Is there a gap in a four-state chain with the moves 01 ↔ 32 and 03 ↔ 11?

Each site of an infinite chain has the states |0⟩, |1⟩, |2⟩, |3⟩, and H = Σhᵢ, where hᵢ acts on 2 consecutive sites as P₁ + 3P₂, with orthogonal projectors on
P₁: |01⟩ − 3|32⟩
P₂: 2|03⟩ − |11⟩
Bound Δ, the infimum of the positive spectrum over all finite defects and domain walls between zero-energy states.

All bounds are rounded outwards (lower ones down, upper ones up). The percentage width comes from the printed bounds, as does the factor after “at least”, which is rounded down.

The moves conserve the count N(1) − N(2) + 2N(3). Up to period 3, the repeating patterns on which no term acts are 0, 2, 3, 02, 12, 13, 002, 021, 022, 023, 122, 123 and 133.

Upper bounds. H maps a finite defect in such patterns only to other shapes and positions of it, and any positive level among these is at least Δ (z is the Bloch phase per step, tried at ±1). A search of hundreds of defects for low levels gave these examples:
- …222 0 333… and …222 11 333… form a closed class, which stays in place. On it 5H = [[12,−6], [−6,3]]. Here there is 1 zero mode, and the next level is 3.
- …333 222… and …333 01 222… form a closed class, which stays in place. On it 10H = [[9,−3], [−3,1]]. Here there is 1 zero mode, and the next level is 1.
- …000 1 1212… and …000 3 2121… form a closed class, which travels in steps of 2. On it 10H = [[7,−3−12z⁻¹], [−3−12z,33]]. At z = 1 the lowest level is (20 − √394)/10 ≤ 0.0150567.

On 3 sites, h₁+h₂ splits the strings on which it acts into connected classes:
001 032 112: [[1,−3,0], [−3,33,−12], [0,−12,6]]/10, characteristic polynomial x(25x² − 100x + 21), eigenvalues 0, (10 − √79)/5, (10 + √79)/5
003 011 321: [[24,−12,0], [−12,7,−3], [0,−3,9]]/10, characteristic polynomial x(50x² − 200x + 147), eigenvalues 0, (20 − √106)/10, (20 + √106)/10
010 320 (and 5 more with this spectrum): [[1,−3], [−3,9]]/10, eigenvalues 0, 1
030 110 (and 3 more with this spectrum): [[12,−6], [−6,3]]/5, eigenvalues 0, 3
031 103 111: [[12,0,−6], [0,12,−6], [−6,−6,6]]/5, eigenvalues 0, 12/5, 18/5

A short certificate, checked exactly, is M = {h₁,h₂} + ΣᵢΣ_P aᵢ(P) g(P) Pᵢ ≥ 0, where h = Σg(P) P:
projector | g | a₁, a₂ | g − Σa
P₁ | 1 | 0.141, 0.845 | 0.014
P₂ | 3 | 2.56, 0.426 | 0.014
The anticommutators have total weight 1 at distance 1, as in H², and farther terms commute and have products ≥ 0. So the translates of M add up to at most H² − 0.014H, and Δ ≥ 0.014. On each class of connected states on which a term acts, M is
001 032 112: [[169,−1947,720], [−1947,22449,−8304], [720,−8304,3072]]/2000, eigenvalues 0, 0.000209, 12.8
003 011 321: eigenvalues 0, 0.000126, 1.54
010 320 (and 2 more with this spectrum): [[141,−423], [−423,1269]]/10000, eigenvalues 0, 0.141
030 110 (and 1 more with this spectrum): [[768,−384], [−384,192]]/125, eigenvalues 0, 192/25
031 103 111: eigenvalues 0, 0.703, 8.97
101 132 (and 2 more with this spectrum): [[169,−507], [−507,1521]]/2000, eigenvalues 0, 169/200
203 211 (and 1 more with this spectrum): [[2556,−1278], [−1278,639]]/2500, eigenvalues 0, 639/500

Lower bounds. Let εₘ be the least nonzero level of m consecutive terms with open ends. Terms more than 1 apart commute, so their products are ≥ 0, and ‖h‖ ≤ 3. Squaring the block and adding its translates, as Knabe did, then gives Δ ≥ (mεₘ − 3)/(m − 1), which no length below makes positive. More flexibly, a semidefinite program makes Σᵢⱼhᵢhⱼ/(m − |i − j|) − γΣhᵢ/m + Y⊗1 − 1⊗Y ≥ 0 on the block, where Y acts on the excited states of m − 1 terms, within each class of strings that they connect. Over all translates Y cancels and only distant products are missing, so H² ≥ γH and Δ ≥ γ.
m | largest matrix | εₘ ≥ | in the class of | unknowns in Y | γ | seconds
2 | 3 | 0.2223 | 001 | 2 | 0.0150566 | 0.02
3 | 5 | 0.1934 | 0312 | – | not run | 0.01
4 | 8 | 0.1155 | 00001 | – | not run | 0.03
5 | 13 | 0.1008 | 031212 | – | not run | 0.1

What mattered at m = 2. Each version of that inequality is limited by a worst block state (uncertified), whose products at distance 0, 1, … add up to about the best γ, in units of its energy. With Y = 0 it has 34, 66% of its energy on successive terms, whereas Y forces equal shares.
version | % of its energy in the leading parts of h | products by distance | γ
Y = 0 | P₁: 66, P₂: 34 | 1.678, −2.783 | none
full | P₁: 75, P₂: 25 | 1.4962, −1.4812 | 0.0150566

So 0.0150566 ≤ Δ ≤ 0.0150567, a width of under 0.001% of the upper bound. The level ε₅ exceeds Δ by a factor of at least 6.6.